The ground-state spin of spins 2 on a trivalent cage of 5 quadrilaterals, 2 pentagons and 2 hexagons

All 14 sites have spin s = 2. H = Σ J Sᵢ·Sⱼ over 21 bonds:
J = 4 on 1–2, 1–10, 3–4, 3–11, 5–6, 6–14, 7–8, 8–9, 11–12, 13–14
J = 3 on 2–3, 4–12, 5–13, 6–7, 9–14, 10–11
J = 2 on 1–8, 2–7, 4–5, 9–10, 12–13
Without diagonalizing, which total spin from 0 to 28 has the least energy E(S)? M is the total Sᶻ.

Bounds are rounded outwards (lower ones down, upper ones up). Differences and the percentage come from the printed bounds.

Lieb–Mattis fails on the loop 1–2–3–11–10–1, with its 5 antiferromagnetic bonds. A best collinear state turns 2, 4, 6, 8, 10, 11, 13 down and frustrates 9–14, 10–11, for an energy −272 + 2×24 = −224 and |M| = 0. A matrix-product state certifies E(0) ≤ −283.69. Any sector with a lower bound above that is out.

Split H − 17M into solvable pieces, whose minima add up to a lower bound. S(A) sums the spins on the sites A, and a ⊗ b → c gives the sizes of two spins and of their sum. M′ is a piece's own M:
  2 S₁·S₂ − 4M′ is least at 2 ⊗ 2 → 1: 2×(−5) − 4×1 = −14; likewise S₁·S₁₀, S₇·S₈ and S₈·S₉
  3 S₂·S₃ − 5M′ is least at 2 ⊗ 2 → 1: 3×(−5) − 5×1 = −20; likewise S₆·S₇, S₉·S₁₄ and S₁₀·S₁₁
  S₂·S₇ − 2M′ is least at 2 ⊗ 2 → 1: −5 − 2×1 = −7; likewise S₉·S₁₀
  S₃·S₄ − 2M′ is least at 2 ⊗ 2 → 1: −5 − 2×1 = −7; likewise S₅·S₆, S₁₁·S₁₂ and S₁₃·S₁₄
  S₃·S₁₁ − M′ is least at 2 ⊗ 2 → 0: −6 − 1×0 = −6; likewise S₆·S₁₄
  2 S₄·S₅ − 6M′ is least at 2 ⊗ 2 → 2: 2×(−3) − 6×2 = −18; likewise S₁₂·S₁₃
  S₁·S(2,10) − 3M′ is least at 2 ⊗ 4 → 2: −10 − 3×2 = −16; likewise S₈·S(7,9)
  S(1,7)·S(2,8) − 3M′ is least at 4 ⊗ 4 → 2: −17 − 3×2 = −23; likewise S(1,9)·S(8,10)
  3 S(3,12)·S(4,11) − 9M′ is least at 4 ⊗ 4 → 2: 3×(−17) − 9×2 = −69; likewise S(5,14)·S(6,13)
Bonds in several pieces get their full J: 2 + 2×1 = 4 on 1–2; 2×1 = 2 on 1–8, 2–7; 3 + 1 = 4 on 3–4, 3–11 (and bonds equivalent by symmetry). The pieces' fields total 2×4 + 3×3 = 17 on 1, 8; 5 + 4 + 2×3 + 2 = 17 on 2, 7, 9, 10; 9 + 5 + 2 + 1 = 17 on 3, 6, 11, 14; 9 + 6 + 2 = 17 on 4, 5, 12, 13. The sum is −4×14 − 4×20 − 2×7 − 4×7 − 2×6 − 2×18 − 2×16 − 2×23 − 2×69 = −442, so at M = S, E(S) ≥ −442 + 17S. That reaches −283.69 at S ≈ 9.31, and excludes S ≥ 10.

A moment bound minimizes ⟨H⟩ requiring only ⟨O†O⟩ ≥ 0 for spin polynomials O of a given degree (at degree 3, scalars and vectors on connected sites), and that S² acts as S(S+1) in the moments used. Optimality adds two facts about a sector's lowest state: ⟨[H, Sᵢ·Sⱼ×Sₖ]⟩ = 0, and ⟨[O, [H, O]]⟩ ≥ 0 for O = Σ c Sᵢ·Sⱼ. Certified bounds on E(S) (costs are for S = 0), with a dash where one wasn't run:
S | multiplets | degree 1 (28 moments, <0.1 s) ≥ | degree 2 (1127, 2 s) ≥ | + optimality (1127, 4 s) ≥ | + degree 3 (4519, 40 s) ≥ | trial ≤
0 | 7,687,615 | −366.03 | −287.31 | −286.40 | −284.31 | −283.69
1 | 2.2×10⁷ | −364.74 | −286.10 | −285.16 | −283.11 | −281.92
2 | 3.5×10⁷ | −362.18 | −283.56 | – | – | –
3 | 4.4×10⁷ | −358.33 | −279.68 | – | – | –
4 | 5.0×10⁷ | −353.19 | −274.46 | – | – | –
5 | 5.1×10⁷ | −346.76 | −267.88 | – | – | –
6 | 5.0×10⁷ | −339.04 | −259.91 | – | – | –
7 | 4.5×10⁷ | −330.02 | −250.54 | – | – | –
8 | 3.9×10⁷ | −319.70 | −239.74 | – | – | –
9 | 3.2×10⁷ | −308.07 | −227.50 | – | – | –
The spins not listed are already excluded.

Degree 1 removes none; degree 2 removes S = 2 to 9; optimality removes none; degree 3 removes S = 1. E(0) is enclosed to 0.62 (0.22% of 283.69). So the ground state has S = 0, as the collinear state suggests. The lowest level of another spin lies between −283.56 + 283.69 = 0.13 and −281.92 + 284.31 = 2.39 higher.

Uncertified, symmetrized ⟨Sᵢ·Sⱼ⟩ at S = 0 in the last relaxation (trial state in brackets), for one bond of each symmetry class: −4.25 (−4.23) on 1–2, −4.09 (−4.10) on 1–8, −3.05 (−3.03) on 2–3, −4.43 (−4.43) on 2–7, −4.74 (−4.74) on 3–4, −4.29 (−4.29) on 3–11, −4.07 (−4.07) on 4–5, −4.56 (−4.55) on 4–12.